Two-sided bounds on the three lowest P° levels of charges −2, −1, +3 with masses 2, 1, ∞

Particles 1, 2 and 3 have charges −2, −1, +3 and masses 2, 1, ∞, and move in continuous space. With ħ = 1,
H = p₁²/4 + p₂²/2 − 6/r₁ − 3/r₂ + 2/r₁₂,
where r₁ and r₂ are measured from particle 3.
The P° sector has L = 1 and odd parity. Its continuum starts at E∞ = −36, the 1s energy of the pair (1, 3). Enclose its lowest levels E₁ ≤ E₂ ≤ E₃, relative to the binding energies Bₖ = E∞ − Eₖ.

Bounds and the final ranges are rounded outwards (lower ends down, upper ends up). Gaps, shortfalls and percentages in the text come from the printed numbers, unless stated otherwise.

Dropping the repulsion. Removing the positive term 2/r₁₂ lowers every level and leaves the hydrogenic energies −36/n₁² − 4.5/n₂², of which those with both particles above 1s lie in the continuum. So E₁ ≥ −37.12500 (1s2p), E₂ ≥ −36.50000 (1s3p), E₃ ≥ −36.28125 (1s4p) and E₄ ≥ −36.18000 (1s5p). Particle 1's orbital is named first. The radial functions begin 1s ∝ exp(−12r₁), 2p ∝ r₂ exp(−1.5r₂), 3p ∝ r₂(1 − 0.5r₂) exp(−r₂), 4p ∝ r₂(1 − 0.75r₂ + 0.1125r₂²) exp(−0.75r₂) and 5p ∝ r₂(1 − 0.9r₂ + 0.216r₂² − 0.0144r₂³) exp(−0.6r₂).

Bazley's projection. Part of the repulsion can be put back: summed over the lowest j of these states, Cauchy–Schwarz gives 1/r₁₂ ≥ Σ |m⟩(D⁻¹)ₘₙ⟨n| with Dₘₙ = ⟨m|r₁₂|n⟩. For 1s2p, 1s3p, 1s4p and 1s5p,
D ≈ [1.67, −0.589, −0.246, −0.148; −0.589, 4.17, −1.25, −0.513; −0.246, −1.25, 7.67, −2.13; −0.148, −0.513, −2.13, 12.2],
2D⁻¹ ≈ [1.29, 0.213, 0.0871, 0.0398; 0.213, 0.548, 0.108, 0.0446; 0.0871, 0.108, 0.297, 0.0575; 0.0398, 0.0446, 0.0575, 0.176],
whose diagonal keeps 86%, 82%, 79% and 73% of their mean repulsions 1.50, 0.666, 0.375 and 0.240. Adding such a matrix, unrounded, to the j energies and diagonalizing gives the bounds below, for some of the j tried. States left out keep their energies, and are named in brackets where they set a bound.
j | up to | E₁ ≥ | E₂ ≥ | E₃ ≥ | E₄ ≥
1 | 1s2p | −36.50000 (1s3p) | −36.28125 (1s4p) | −36.18000 (1s5p) | −36.12500 (1s6p)
2 | 1s3p | −36.28125 (1s4p) | −36.18000 (1s5p) | −36.12500 (1s6p) | −36.11974
3 | 1s4p | −36.18000 (1s5p) | −36.12612 | −36.12500 (1s6p) | −36.09184 (1s7p)
4 | 1s5p | −36.12613 | −36.12500 (1s6p) | −36.09184 (1s7p) | −36.07032 (1s8p)
5 | 1s6p | −36.12613 | −36.09184 (1s7p) | −36.07032 (1s8p) | −36.05592
10 | 1s11p | −36.12613 | −36.05592 | −36.03141 | −36.03125 (1s12p)
11 | 1s12p | −36.12613 | −36.05592 | −36.03141 | −36.02663 (1s13p)
12 | 1s13p | −36.12613 | −36.05592 | −36.03141 | −36.02296 (1s14p)
13 | 1s14p | −36.12613 | −36.05592 | −36.03141 | −36.02009
14 | 1s15p | −36.12613 | −36.05592 | −36.03141 | −36.02009

Temple and Lehmann. Take the bound on E₄, rounded down, as ρ = −36.0201. No level lies between E₃ and ρ, so (H − E₃)(H + 36.0201) ≥ 0. Any ψ with ⟨H⟩ < −36.0201 and variance σ² then gives E₃ ≥ ⟨H⟩ − σ²/(−36.0201 − ⟨H⟩). Temple's bound uses the third Rayleigh–Ritz function, and Lehmann's the function that maximizes the right-hand side, among
ψ = [w₂P(Ω) + w₁P(Ω − 2)] exp(−12r₁ − 0.15r₂) + [w₂P(Ω − 2) + w₁P(Ω − 3)] exp(−12r₁ − 1.3r₂) + [w₂P(Ω − 1) + w₁P(Ω − 2)] exp(−14r₁ − 14r₂),
where wⱼ = xⱼ + iyⱼ, and each P(n) is any polynomial of degree n in r₁, r₂, r₁₂ (absent for n < 0). For φ = w₂ exp(−12r₁ − 0.15r₂), with θᵢ the angle at particle i,
Hφ/φ ≈ −36.011 − 2.7/r₂ + 2/r₁₂,
[H, r₁₂]φ/φ ≈ −2.5/r₁₂ + 6 cos θ₁ + 0.15 cos θ₂ + w₁/(w₂r₁₂),
so a factor 1 + (4/3)r₁₂ cancels φ's pole at r₁₂ = 0. The table gives the Ritz upper bound, that function's variance, the two lower bounds, and the gap from Lehmann to Ritz.
Ω | terms | Ritz | σ² | Temple | Lehmann | gap/B₃ | seconds
1 | 5 | −0.054 | 432 | – | – | – | 0.01
2 | 17 | −36.0240 | 6.32e-4 | −36.19 | −36.0323 | 0.27 | 0.04
3 | 43 | −36.0283 | 0.00342 | −36.45 | −36.0319 | 0.12 | 0.1
4 | 89 | −36.03055 | 0.00281 | −36.30 | −36.03150 | 0.030 | 0.3
5 | 161 | −36.03114 | 7.04e-4 | −36.095 | −36.03141 | 0.0086 | 1
6 | 265 | −36.031243 | 1.13e-4 | −36.042 | −36.031327 | 0.0027 | 3
Up to Ω = 1 the Ritz value exceeds −36.0201, so no lower bound is given. Interval arithmetic certifies −36.031327 ≤ E₃ ≤ −36.031243, and the upper bound gives the scale B₃ ≈ 0.03124.

A certificate of 10 terms:
ψ = (1 − 0.228r₂ + 0.0111r₂² − 0.0000607r₂³) w₂ exp(−12r₁ − 0.15r₂) + (0.355 + 0.243r₂ + 0.0961r₁₂) w₂ exp(−12r₁ − 1.3r₂) + (−45.3r₂² − 6.28r₁r₂ + 51.7r₂r₁₂) w₂ exp(−14r₁ − 14r₂)
has ⟨H⟩ ≈ −36.025830 and σ² ≈ 3.48e-5. Subtracting 3.48e-5/0.00573 gives E₃ ≥ −36.03191, which is 0.021 B₃ short of the upper bound. Refitting without each term in turn, with unrounded coefficients, multiplies the shortfall by 5.4, 5.1, 3.1, 1.2, 1.2, 1.0, 1.4, 1.1, 1.0, 1.1. With so few terms the bound is still weaker than Bazley's −36.03141.

What mattered for E₃. With the space at Ω = 4 restricted in one way at a time, the unrounded bounds lie this far from the unrounded Ritz value at Ω = 6, in units of B₃:
restriction | terms | Ritz above | Lehmann below
full space | 89 | 0.022 | 0.0082
without exp(−12r₁ − 1.3r₂) | 75 | 0.051 | 0.016
without exp(−14r₁ − 14r₂) | 59 | 0.023 | 0.011
no r₁₂ in P | 46 | 0.022 | 0.014
even powers of r₁₂ in P | 59 | 0.022 | 0.012
P linear in r₁₂ | 72 | 0.022 | 0.0085
P quadratic in r₁₂ | 84 | 0.022 | 0.0082
only the factor w₂ | 65 | 0.022 | 0.0089
exact cusps for each factor and exponential | 51 | 0.058 | 0.048

Level 2. The lower bound on E₃, rounded down, now serves as ρ = −36.0314, with
ψ = [w₂P(Ω) + w₁P(Ω − 2)] exp(−12r₁ − 0.26r₂) + [w₂P(Ω − 2) + w₁P(Ω − 3)] exp(−12r₁ − 1.8r₂) + [w₂P(Ω − 1) + w₁P(Ω − 2)] exp(−14r₁ − 14r₂). Its first term has Hφ/φ ≈ −36.0338 − 2.48/r₂ + 2/r₁₂.
Ω | terms | Ritz | σ² | Temple | Lehmann | gap/B₂ | seconds
1 | 5 | −36.0516 | 2.53e-4 | −36.065 | −36.0611 | 0.17 | 0.01
2 | 17 | −36.0550 | 6.37e-4 | −36.082 | −36.0584 | 0.061 | 0.05
3 | 43 | −36.05553 | 2.10e-4 | −36.0643 | −36.05593 | 0.0072 | 0.1
4 | 89 | −36.05556 | 3.57e-5 | −36.0571 | −36.05578 | 0.0040 | 0.3
5 | 161 | −36.055565 | 4.41e-6 | −36.05575 | −36.055633 | 0.0012 | 1
6 | 265 | −36.0555655 | 5.41e-7 | −36.055588 | −36.0555726 | 1.3e-4 | 4
At Ω = 2, by the unrounded values, Lehmann gives up about 0.011 in ⟨H⟩ to cut σ² from 6.37e-4 to 1.81e-4. So −36.0555726 ≤ E₂ ≤ −36.0555655, and the upper bound gives the scale B₂ ≈ 0.05557.

A certificate of 9 terms:
ψ = (r₂ + 0.1r₂² − 0.094r₁r₂ + 0.094r₁r₁₂ − 0.025r₂³ + 0.01r₁r₂² − 0.01r₁r₂r₁₂) w₂ exp(−12r₁ − 0.26r₂) + (1.9 + 3.1r₂) w₂ exp(−12r₁ − 1.8r₂)
has ⟨H⟩ ≈ −36.039158 and σ² ≈ 1.303e-4. Subtracting 1.303e-4/0.007758 gives E₂ ≥ −36.05596, which is 0.0071 B₂ short of the upper bound. Refitted without each term in turn, the shortfall grows by factors of 1.7, 1.2, 1.1, 1.1, 6.1, 1.1, 1.1, 1.1, 1.1. With so few terms the bound is still weaker than Bazley's −36.05592.

Where the slack in E₂ is. By quadrature, each range of the larger distance holds these shares of the Ritz function's probability and variance:
max(r₁, r₂) | probability at Ω = 4 | σ² at Ω = 2 | σ² at Ω = 4
below 0.04 | < 0.1% | 1.4% | 2.8%
0.04 to 0.7 | < 0.1% | 68.7% | 81.9%
0.7 to 10 | 25.1% | 27.5% | 13.5%
10 to 30 | 74.8% | 2.0% | 1.2%
above 30 | 0.1% | 0.4% | 0.6%

Level 1. The lower bound on E₂, rounded down, now serves as ρ = −36.0556, with
ψ = [w₂P(Ω) + w₁P(Ω − 2)] exp(−12r₁ − 0.85r₂) + [w₂P(Ω − 2) + w₁P(Ω − 3)] exp(−12r₁ − 3.2r₂) + [w₂P(Ω − 1) + w₁P(Ω − 2)] exp(−14r₁ − 14r₂). Its first term has Hφ/φ ≈ −36.361 − 1.3/r₂ + 2/r₁₂.
Ω | terms | Ritz | σ² | Temple | Lehmann | gap/B₁ | seconds
0 | 1 | −36.063796 | 0.0388 | −40.8 | −40.8 | 38 | 0.01
1 | 5 | −36.115700 | 0.00727 | −36.24 | −36.176 | 0.48 | 0.01
2 | 17 | −36.123743 | 0.00537 | −36.203 | −36.135 | 0.090 | 0.05
3 | 43 | −36.124898 | 0.00121 | −36.143 | −36.1267 | 0.014 | 0.2
4 | 89 | −36.125020 | 1.47e-4 | −36.1272 | −36.12513 | 8.8e-4 | 0.4
5 | 161 | −36.1250300 | 1.35e-5 | −36.12523 | −36.1250371 | 5.7e-5 | 1
6 | 265 | −36.12503073 | 1.03e-6 | −36.125046 | −36.12503118 | 3.6e-6 | 4
At Ω = 2, by the unrounded values, Lehmann gives up about 6.8e-4 in ⟨H⟩ to cut σ² from 0.00537 to 7.96e-4. So −36.12503118 ≤ E₁ ≤ −36.12503073, and the upper bound gives the scale B₁ ≈ 0.1250.

A certificate of 8 terms:
ψ = (1 + 0.59r₂ − 0.12r₁r₂ + 0.12r₁r₁₂ + 0.024r₂³ + 0.000016r₁r₂r₁₂) w₂ exp(−12r₁ − 0.85r₂) + (0.62r₁₂) w₂ exp(−12r₁ − 3.2r₂) + (17r₂r₁₂) w₂ exp(−14r₁ − 14r₂)
has ⟨H⟩ ≈ −36.12459 and σ² ≈ 3.13e-4. Subtracting 3.13e-4/0.06899 gives E₁ ≥ −36.1292, which is 0.033 B₁ short of the upper bound. Refitted without each term in turn, the shortfall grows by factors of 11, 9.3, 1.8, 1.8, 6.4, 1.0, 2.4, 1.2. With so few terms the bound is still weaker than Bazley's −36.12613.

Uncertified moments of three trial functions for E₁, where a cusp is the mean logarithmic slope of ψ at contact:
function | Ritz, Ω = 2 | Lehmann, Ω = 2 | Ritz, Ω = 6
⟨r₁⟩ | 0.1250 | 0.1250 | 0.1250
⟨r₂⟩ | 4.674 | 4.476 | 4.998
⟨r₁₂⟩ | 4.676 | 4.478 | 5.000
⟨1/r₁₂⟩ | 0.2604 | 0.2696 | 0.2501
cusp in r₁ (Kato's value: −12) | −12.00 | −12.00 | −12.00

Bazley's slack. At j = 14, with an eigenvector of about 0.805 1s3p − 0.501 1s2p − 0.316 1s4p + 0.018 1s5p + …, the bound E₁ ≥ −36.12613 falls short of the best upper bound by 0.0088 B₁. By the unrounded bounds, adding the single state 2s2p recovers 0.13% of the shortfall, 2p2s 6.7%, 2p3s 0.85%, 2p3d 9.9% and 3s2p 0.015%. Adding 2s3p recovers under 0.001%. These gains needn't add, and these states together recover 17%.

What follows. Far out, particle 2 feels −1/r, so B = 0.5/ν² defines an effective quantum number ν. The last 3 columns show how far each lower bound falls short of the best upper one, divided by that level's scale.
k | Bₖ | ν | no repulsion | Bazley | Lehmann
1 | 0.12503073 to 0.12503118 | 1.99975 to 1.99976 | 8.0 | 0.0088 | 3.6e-6
2 | 0.0555655 to 0.0555726 | 2.9995 to 2.9998 | 8.0 | 0.0064 | 1.3e-4
3 | 0.031243 to 0.031327 | 3.995 to 4.001 | 8.0 | 0.0053 | 0.0027